A sum of squares for the Hubbard model on a triangle

The operator cᵢσ removes an electron of spin σ, with nᵢσ = c†ᵢσcᵢσ and nᵢ = nᵢ↑ + nᵢ↓. Summing over both spins, over all sites and over the bonds 1–2, 1–3, 2–3, H = −Σ t(c†ᵢσcⱼσ + h.c.) + Σ U nᵢ↑nᵢ↓. There are N particles. Enclose the lowest eigenvalue E₀ for
  (a) t = 3; U = −4; N = 3
  (b) t = 1; U = 4; N = 3

Bounds are rounded outwards (lower ones down, upper ones up). Unless stated otherwise, percentages come from the rounded numbers as printed.

(a) The aim is to write the energy as a constant plus squares A†A, whose means cannot be negative. H is unchanged by complex conjugation, ↑ ↔ ↓ and the site permutations (1 2 3) and (1 2). Average the ground state over the group that these generate, and write ≃ between operators that then have equal means. Then H ≃ −36c†₁↑c₂↑ − 12n₁↑n₁↓. Take
  A₁ = 10c†₁↑ + 10c†₂↑ + 7c†₃↑ + 6n₃↓c†₃↑
    A₁†A₁ = 249 − 100n₁↑ − 100n₂↑ − 49n₃↑ + 120n₃↓ − 120n₃↑n₃↓ − (100c†₁↑c₂↑ + 70c†₁↑c₃↑ + 70c†₂↑c₃↑ + 60n₃↓c†₁↑c₃↑ + 60n₃↓c†₂↑c₃↑ + h.c.) ≃ 249 − 129n₁↑ − 480c†₁↑c₂↑ − 120n₁↑n₁↓ − 240n₁↑c†₁↓c₂↓
  A₂ = 2c†₁↓c†₂↑ − c†₂↑c†₂↓ − 2c†₂↑c†₃↓ (a Q condition, as squares of pairs c†c† are called)
    A₂†A₂ = 9 − 4n₁↓ − 9n₂↑ − n₂↓ − 4n₃↓ + 4n₁↓n₂↑ + n₂↑n₂↓ + 4n₂↑n₃↓ − (2c†₁↓c₂↓ + 4c†₁↓c₃↓ + 2c†₂↓c₃↓ − 2n₂↑c†₁↓c₂↓ − 4n₂↑c†₁↓c₃↓ − 2n₂↑c†₂↓c₃↓ + h.c.) ≃ 9 − 18n₁↑ − 16c†₁↑c₂↑ + n₁↑n₁↓ + 8n₁↑n₂↓ + 8n₁↑c†₁↓c₂↓ + 8n₁↑c†₂↓c₃↓
  A₃ = 2c†₂↑c₁↓ − 5c†₂↑c₂↓ + 2c†₂↑c₃↓ (a G condition, as squares of one-body operators are called)
    A₃†A₃ = 4n₁↓ + 25n₂↓ + 4n₃↓ − 4n₁↓n₂↑ − 25n₂↑n₂↓ − 4n₂↑n₃↓ − (10c†₁↓c₂↓ − 4c†₁↓c₃↓ + 10c†₂↓c₃↓ − 10n₂↑c†₁↓c₂↓ + 4n₂↑c†₁↓c₃↓ − 10n₂↑c†₂↓c₃↓ + h.c.) ≃ 33n₁↑ − 32c†₁↑c₂↑ − 25n₁↑n₁↓ − 8n₁↑n₂↓ + 40n₁↑c†₁↓c₂↓ − 8n₁↑c†₂↓c₃↓
  (Σn − 3) ≃ −3 + 6n₁↑, whose mean is 0
Let W = A₁†A₁ + 5A₂†A₂ + 5A₃†A₃ + 9(Σn − 3), and compare it with the energy term by term:
operator | coefficient in W | in 20H
c†₁↑c₂↑ | −480 + 5·(−16) + 5·(−32) = −720 | −720
n₁↑n₁↓ | −120 + 5 + 5·(−25) = −240 | −240
n₁↑ | −129 + 5·(−18) + 5·33 + 9·6 = 0 | 0
n₁↑c†₁↓c₂↓ | −240 + 5·8 + 5·40 = 0 | 0
n₁↑n₂↓ | 5·8 + 5·(−8) = 0 | 0
n₁↑c†₂↓c₃↓ | 5·8 + 5·(−8) = 0 | 0
1 | 249 + 5·9 + 9·(−3) = 267 | 0
So 20H ≃ W − 267. As ⟨W⟩ ≥ 0, E₀ ≥ −13.35.

For an upper bound, take the state (unnormalized; a ket lists its sites' occupations 0, ↑, ↓ or 2, and its own creation operators stand in the order of those sites, ↑ before ↓):
  7|2↑0⟩ + 6|20↑⟩ − 7|↑20⟩ − 5|↑↑↓⟩ + 4|↑↓↑⟩ − 5|↑02⟩ + |↓↑↑⟩ − 2|02↑⟩ + |0↑2⟩ on sites 1, 2 and 3, with ⟨c†₁↑c₂↑⟩ = −19/206, ⟨c†₁↓c₂↓⟩ = 75/206, ⟨c†₁↑c₃↑⟩ = ⟨n₃↑n₃↓⟩ = 13/103, ⟨c†₁↓c₃↓⟩ = 33/103, ⟨c†₂↑c₃↑⟩ = 95/206, ⟨c†₂↓c₃↓⟩ = 57/206, ⟨n₁↑n₁↓⟩ = 85/206, ⟨n₂↑n₂↓⟩ = 53/206
This gives −6·(−19/206) − 6·(75/206) − 6·(13/103) − 6·(33/103) − 6·(95/206) − 6·(57/206) = −900/103 from the hopping and −4·(85/206) − 4·(53/206) − 4·(13/103) = −328/103 from the interaction. So ⟨H⟩ = −1228/103 ≤ −11.9223.

Hence −13.35 ≤ E₀ ≤ −11.9223, a gap of 16% of the energy that the trial state gains by hopping (8.738). Numerically (uncertified) E₀ ≈ −11.9307, so the lower bound has over 99% of the slack. Of the unrounded lower bound's slack in the ground state, in shares rounded to add up, the squares in turn hold 13%, 2%, 85%.

(b) Average as before. Then H ≃ −12c†₁↑c₂↑ + 12n₁↑n₁↓. Take
  A₁ = 5c†₁↑ + 11c†₂↑ + 4c†₃↑ − 9n₂↓c†₂↑
    A₁†A₁ = 162 − 25n₁↑ − 121n₂↑ − 117n₂↓ − 16n₃↑ + 117n₂↑n₂↓ − (55c†₁↑c₂↑ + 20c†₁↑c₃↑ + 44c†₂↑c₃↑ − 45n₂↓c†₁↑c₂↑ − 36n₂↓c†₂↑c₃↑ + h.c.) ≃ 162 − 279n₁↑ − 238c†₁↑c₂↑ + 117n₁↑n₁↓ + 162n₁↑c†₁↓c₂↓
  A₂ = 7 − 4n₁↑ − n₁↓ + 2n₂↓ − 5n₃↑ − 3n₃↓ − c†₁↑c₃↑ + c†₁↓c₂↓ − 3c†₂↑c₁↑ − c†₂↑c₃↑ + c†₂↓c₁↓ − 4c†₃↑c₁↑ − 2c†₃↑c₂↑ − 2c†₃↓c₂↓ − 3n₂↑n₂↓ + 14n₃↑n₃↓
    A₂†A₂ = 49 − 15n₁↑ − 12n₁↓ + 4n₂↑ + 37n₂↓ − 43n₃↑ − 33n₃↓ + 8n₁↑n₁↓ − 9n₁↑n₂↑ − 16n₁↑n₂↓ + 23n₁↑n₃↑ + 24n₁↑n₃↓ − 6n₁↓n₂↓ + 10n₁↓n₃↑ + 6n₁↓n₃↓ − 45n₂↑n₂↓ − 5n₂↑n₃↑ − 20n₂↓n₃↑ − 16n₂↓n₃↓ + 198n₃↑n₃↓ + 24n₁↑n₂↑n₂↓ − 112n₁↑n₃↑n₃↓ + 6n₁↓n₂↑n₂↓ − 28n₁↓n₃↑n₃↓ + 30n₂↑n₂↓n₃↑ + 18n₂↑n₂↓n₃↓ + 56n₂↓n₃↑n₃↓ − 84n₂↑n₂↓n₃↑n₃↓ − (13c†₁↑c₂↑ + 8c†₁↑c₃↑ − 15c†₁↓c₂↓ + 11c†₂↑c₃↑ + 8c†₂↓c₃↓ + 8n₁↑c†₁↓c₂↓ − 8n₁↑c†₂↓c₃↓ − 3n₁↓c†₁↑c₂↑ − 5n₁↓c†₁↑c₃↑ − 3n₁↓c†₂↑c₃↑ − 2n₁↓c†₂↓c₃↓ + 3n₂↑c†₁↑c₃↑ + 3n₂↑c†₁↓c₂↓ − 3n₂↓c†₁↑c₂↑ + 10n₂↓c†₁↑c₃↑ − 2n₂↓c†₁↓c₃↓ + 3n₂↓c†₂↑c₃↑ − 6n₃↑c†₁↑c₂↑ + 10n₃↑c†₁↓c₂↓ + 18n₃↑c†₂↓c₃↓ − 9n₃↓c†₁↑c₂↑ + 41n₃↓c†₁↑c₃↑ + 6n₃↓c†₁↓c₂↓ + 19n₃↓c†₂↑c₃↑ + 3c†₁↑c†₁↓c₂↓c₂↑ − 5c†₁↑c†₁↓c₃↑c₂↓ − 3c†₁↑c†₂↓c₂↑c₁↓ − 5c†₁↑c†₂↓c₃↑c₁↓ − 2c†₁↑c†₂↓c₃↓c₃↑ − 6c†₁↑c†₃↓c₂↓c₂↑ + 8c†₁↑c†₃↓c₃↑c₂↓ + 3c†₁↓c†₂↑c₃↑c₂↓ − 3c†₁↓c†₃↑c₂↓c₂↑ − 2c†₂↑c†₂↓c₃↓c₃↑ + 4c†₂↑c†₃↓c₃↑c₂↓ − 15n₂↑n₂↓c†₁↑c₃↑ + 42n₃↑n₃↓c†₁↑c₂↑ − 28n₃↑n₃↓c†₁↓c₂↓ + h.c.) ≃ 49 − 62n₁↑ − 50c†₁↑c₂↑ + 161n₁↑n₁↓ − 7n₁↑n₂↑ − 2n₁↑n₂↓ − 162n₁↑c†₁↓c₂↓ + 2n₁↑c†₂↑c₃↑ − 2c†₁↑c†₁↓c₂↓c₂↑ − 2c†₁↑c†₂↓c₂↑c₁↓ − 6n₁↑n₁↓n₂↑ + 2n₁↑n₁↓c†₂↑c₃↑ − 84n₁↑n₁↓n₂↑n₂↓
  (Σn − 3) ≃ −3 + 6n₁↑, whose mean is 0
Let W = A₁†A₁ + A₂†A₂ + 57(Σn − 3):
operator | in W | in 24H
c†₁↑c₂↑ | −238 − 50 = −288 | −288
n₁↑n₁↓ | 117 + 161 = 278 | 288
n₁↑ | −279 − 62 + 57·6 = 1 | 0
n₁↑c†₁↓c₂↓ | 162 − 162 = 0 | 0
n₁↑n₂↓ | −2 | 0
n₁↑n₂↑ | −7 | 0
n₁↑n₁↓n₂↑ | −6 | 0
n₁↑c†₂↑c₃↑ | 2 | 0
c†₁↑c†₁↓c₂↓c₂↑ | −2 | 0
n₁↑n₁↓c†₂↑c₃↑ | 2 | 0
c†₁↑c†₂↓c₂↑c₁↓ | −2 | 0
n₁↑n₁↓n₂↑n₂↓ | −84 | 0
1 | 162 + 49 + 57·(−3) = 40 | 0
So 24H ≃ W − 40 − n₁↑ + 10n₁↑n₁↓ + 7n₁↑n₂↑ + 2n₁↑n₂↓ − 2n₁↑c†₂↑c₃↑ + 2c†₁↑c†₁↓c₂↓c₂↑ + 2c†₁↑c†₂↓c₂↑c₁↓ + 6n₁↑n₁↓n₂↑ − 2n₁↑n₁↓c†₂↑c₃↑ + 84n₁↑n₁↓n₂↑n₂↓. As ⟨W⟩ ≥ 0 and products of n's have means in [0, 1] and the other terms in [−½, ½], E₀ ≥ (−40 − 1 − 1 − 1 − 1 − 1)/24 = −15/8 = −1.875.

For an upper bound, take the state:
  2|2↑0⟩ + |20↑⟩ − 2|↑20⟩ − 5|↑↑↓⟩ + 4|↑↓↑⟩ − 2|↑02⟩ + |↓↑↑⟩ + |0↑2⟩ on sites 1, 2 and 3, with ⟨c†₁↑c₂↑⟩ = −3/56, ⟨c†₁↓c₂↓⟩ = 1/7, ⟨c†₁↑c₃↑⟩ = 1/8, ⟨c†₁↓c₃↓⟩ = 13/56, ⟨c†₂↑c₃↑⟩ = 5/14, ⟨c†₂↓c₃↓⟩ = 9/28, ⟨n₁↑n₁↓⟩ = ⟨n₃↑n₃↓⟩ = 5/56, ⟨n₂↑n₂↓⟩ = 1/14
This gives −2·(−3/56) − 2·(1/7) − 2·(1/8) − 2·(13/56) − 2·(5/14) − 2·(9/28) = −9/4 from the hopping and 8·(5/56) + 4·(1/14) = 1 from the interaction. So ⟨H⟩ = −5/4 = −1.25.

Hence −1.875 ≤ E₀ ≤ −1.25, a gap of 28% of the energy that the trial state gains by hopping (2.25). Numerically E₀ ≈ −1.2749, so the lower bound has 96% of the slack. The squares hold 28%, 25%, and the leftover terms 47%.